Two-dimensional H₂⁺ at a bond length of 2.5, odd in x and z: a short moment bootstrap, with its complete proof

An electron moves in the xz plane around two fixed nuclei on the z axis: A, of charge 1, at z = −1.25, and B, of charge 1, at z = 1.25. Its distances are a from A and b from B. E is the lowest level that is odd in x and z. In atomic units, without the constant Coulomb energy between A and B,
  H = −∇²/2 + V, with V = −1/a − 1/b.
A large variational calculation gives E ≈ −0.353087 (computed), and the continuum for this symmetry starts at 0. The task is to bound E from below without a basis set, by a proof that can be checked by hand.

The configurations are |a − b| ≤ 2.5 ≤ a + b. Let c = (a² + b² − 6.25)/(2ab), the cosine of the angle between the directions to A and B. Also z = (a² − b²)/5. The lowest state is unique and has no nodes beyond those that its symmetry forces, so it is χ times a function of a and b that is symmetric in a and b, where χ = xz. As ∇²χ = 0, ∇²(χf) = χΔf, where Δf = ∇²f + 2∇χ·∇f/χ. Then
  |∇a|² = 1, |∇b|² = 1, ∇a·∇b = c, Δa = 5/(2az) + 5/a, Δb = 5/b − 5/(2bz).

Let ψ be the lowest state, ⟨X⟩ the mean of X with weight |ψ|², and g = ∇ ln(ψ/χ). For any function f, ⟨f(H − E)⟩ = 0, which after integrating by parts reads
  ⟨f|g|²/2 + f(V − E) − Δf/4⟩ = 0.
For any vector field Y, integrating by parts gives
  ⟨Y·g + div Y/2⟩ = 0,
where div includes the weight |χ|², so that div(h∇v) = ∇h·∇v + hΔv. Here Y and ∇f must stay bounded near the charges, have no jumps, and grow at most like a power, so that no boundary term is left. The bootstrap keeps a few of these identities, forgets that they come from a wave function, and allows any probability distribution of the configuration and of g that satisfies them. The bound is the lowest energy of any allowed distribution. An identity that this distribution already satisfies can't improve it alone. One that it violates may not either, if other distributions tie with it. To prove a bound, add the identities with multipliers, so that f and Y become sums. Completing the square in g gives
  ⟨f(V − E) − Δf/4 + div Y/2 − |Y|²/(2f)⟩ ≤ 0, provided that f ≥ 0.
So if the function in these brackets is nowhere negative with E₀ in place of E, then (E − E₀)⟨f⟩ ≥ 0, and E ≥ E₀. “Proved” means that this was verified rigorously for all configurations by Bernstein subdivision. Proved bounds are rounded outwards. Limits are for ε → 0⁺, and a vanishing probability can still add to a mean that is large there. The distributions are rounded, so they meet even the kept identities only to within about 3% of their terms.

Each round scans a list of 10 simple identities for single additions, taking each f with its matching Y. It also looks for groups, by adding all the identities up to some degree and, if they gain, dropping the least useful in turn. It sets aside additions that gain too little, are numerically doubtful, or would make more than 8 identities in all. Of the rest it keeps the one with the largest estimate of ln(old gap/new gap)/(n + 1), even if another has a better bound. Here n is the number of identities added, and the gap is to the computed E. Any other additions shown are picked afterwards, and only if their bounds are worse and don't nearly tie. The tests on the distributions also come afterwards, and play no part in the choice.

Start with (1) and (2):
  (1) f = 1: ⟨|g|²⟩/2 − ⟨1/a⟩ − ⟨1/b⟩ − E = 0.
  (2) Y = ∇a + ∇b: ⟨∇a·g⟩ + ⟨∇b·g⟩ + 5⟨1/(az)⟩/4 − 5⟨1/(bz)⟩/4 + 5⟨1/a⟩/2 + 5⟨1/b⟩/2 = 0.
With f = 1 and Y = 0.67∇a + 0.67∇b, E ≥ −0.9 is proved.
The allowed distribution with the lowest energy is about this one (computed), which no wave function has:
  probability 1 at a = 1/ε + 2.5, b = 1/ε (far away, on the axis, on the side of B), with g = −0.67∇a − 0.67∇b
  probability 1.8ε at a = 2.5 + ε, b = ε (at B), with g = −0.67∇a − 0.67∇b

Round 1. Some of the candidate identities, tested on this distribution with E = −0.9:
  (3) f = a + b: ⟨(a + b)|g|²⟩/2 − 5⟨1/(az)⟩/8 + 5⟨1/(bz)⟩/8 − 5⟨1/a⟩/4 − 5⟨1/b⟩/4 − 2 − ⟨a/b⟩ − ⟨b/a⟩ − E⟨a + b⟩ = 0.
    Here the left side tends to +∞.
  (4) Y = a∇b + b∇a: ⟨b∇a·g⟩ + ⟨a∇b·g⟩ − 5⟨a/(bz)⟩/4 + 5⟨b/(az)⟩/4 + 5⟨a/b⟩/2 + 5⟨b/a⟩/2 + ⟨c⟩ = 0.
    Here the left side tends to −∞.
Adding identities to those kept so far would give (computed):
  (3) and (4): E ≥ −0.38
Keep (3) and (4). Leaving one of them out would give, for example (computed):
  (3) alone: E ≥ −0.44
With none left out, the optimum is near f = 1 + 0.185a + 0.185b and Y = (0.832 + 0.0964b)∇a + (0.832 + 0.0964a)∇b.
The search goes on, and adds identities in one more round. A short proof is then sought for each round in turn, from the last back, and this is the latest round that gives one. The best bound proved along the way, by Bernstein subdivision, is E ≥ −0.379, with f = 1 + 0.14a + 0.14b + 0.0012a² + 0.0012b² and Y = (0.794 + 0.06b − 0.004a² + 0.005b²)∇a + (0.794 + 0.06a + 0.005a² − 0.004b²)∇b.

No short proof is found for E₀ = −0.39, so settle for E₀ = −0.4. Try larger and larger scales for the multipliers, rounding them to whole numbers one at a time and optimizing the rest again. The shortest proof found has f = 15 + 4a + 4b and Y = (15 + 2b)∇a + (15 + 2a)∇b. Then
  Δf = 10/(az) − 10/(bz) + 20/a + 20/b
  div Y = 75/(2az) − 75/(2bz) − 5a/(bz) + 75/a + 5b/(az) + 75/b + 10a/b + 10b/a + 4c
  |Y|² = (15 + 2b)² + (15 + 2a)² + 2c(15 + 2a)(15 + 2b)
  U = f(V − E₀) − Δf/4 + div Y/2 = 16.25/(az) − 16.25/(bz) − 2.5a/(bz) + 17.5/a + 2.5b/(az) + 17.5/b − 2 + a/b + b/a + 1.6a + 1.6b + 2c
No term of f is negative, so it remains to show that 2fU ≥ |Y|². Multiply by D = 20ab(a + b), which is positive:
  2DU = −3250 − 750a − 750b + 700a² + 1400ab + 700b² + 80a³ + 80b³ + 64a³b + 128a²b² + 64ab³
  D|Y|² = −28125a − 28125b − 3750a² − 7500ab − 3750b² + 4500a³ + 13000a²b + 13000ab² + 4500b³ + 600a⁴ + 2400a³b + 3600a²b² + 2400ab³ + 600b⁴ + 160a⁴b + 160a³b² + 160a²b³ + 160ab⁴
  N = D(2fU − |Y|²) = −48750 + 3875a + 3875b + 11250a² + 22500ab + 11250b² − 500a³ − 4600a²b − 4600ab² − 500b³ − 280a⁴ − 1120a³b − 1680a²b² − 1120ab³ − 280b⁴ + 96a⁴b + 608a³b² + 608a²b³ + 96ab⁴
Using the symmetry, put a = 5/2 − 5v/4 + w and b = 5v/4 + w, with 0 ≤ v ≤ 1 and w ≥ 0. Then
  N = 12500 − 19531.25v + 50875w + 17578.125v² + 4375vw − 19750w² − 7812.5v³ + 4062.5v²w + 24000vw² − 13800w³ + 1953.125v⁴ − 6250v³w − 12000v²w² + 6400vw³ + 4320w⁴ + 1562.5v⁴w − 3200v²w³ + 1408w⁵
Rounding each coefficient down gives N ≥ 100Q, where
  Q = 120 − 200v + 500w + 170v² + 43vw − 200w² − 79v³ + 40v²w + 240vw² − 140w³ + 19v⁴ − 63v³w − 120v²w² + 64vw³ + 43w⁴ + 15v⁴w − 32v²w³ + 14w⁵
    = 10w(2 − w)²(9 + 4w) + 35w(4 − w²)²/4 + (1 − v)(80 + 39v² + 23vw + 63v²w + 120vw² + 32vw³) + 40(1 − v)³ + 11v² + 20vw + 120vw² + 19v⁴ + 32vw³ + 3w⁴ + 15v⁴w + 21w⁵/4
In the final forms, every term is a product of squares and of factors that are nonnegative in the allowed ranges, so N ≥ 0 everywhere, and E ≥ −0.4.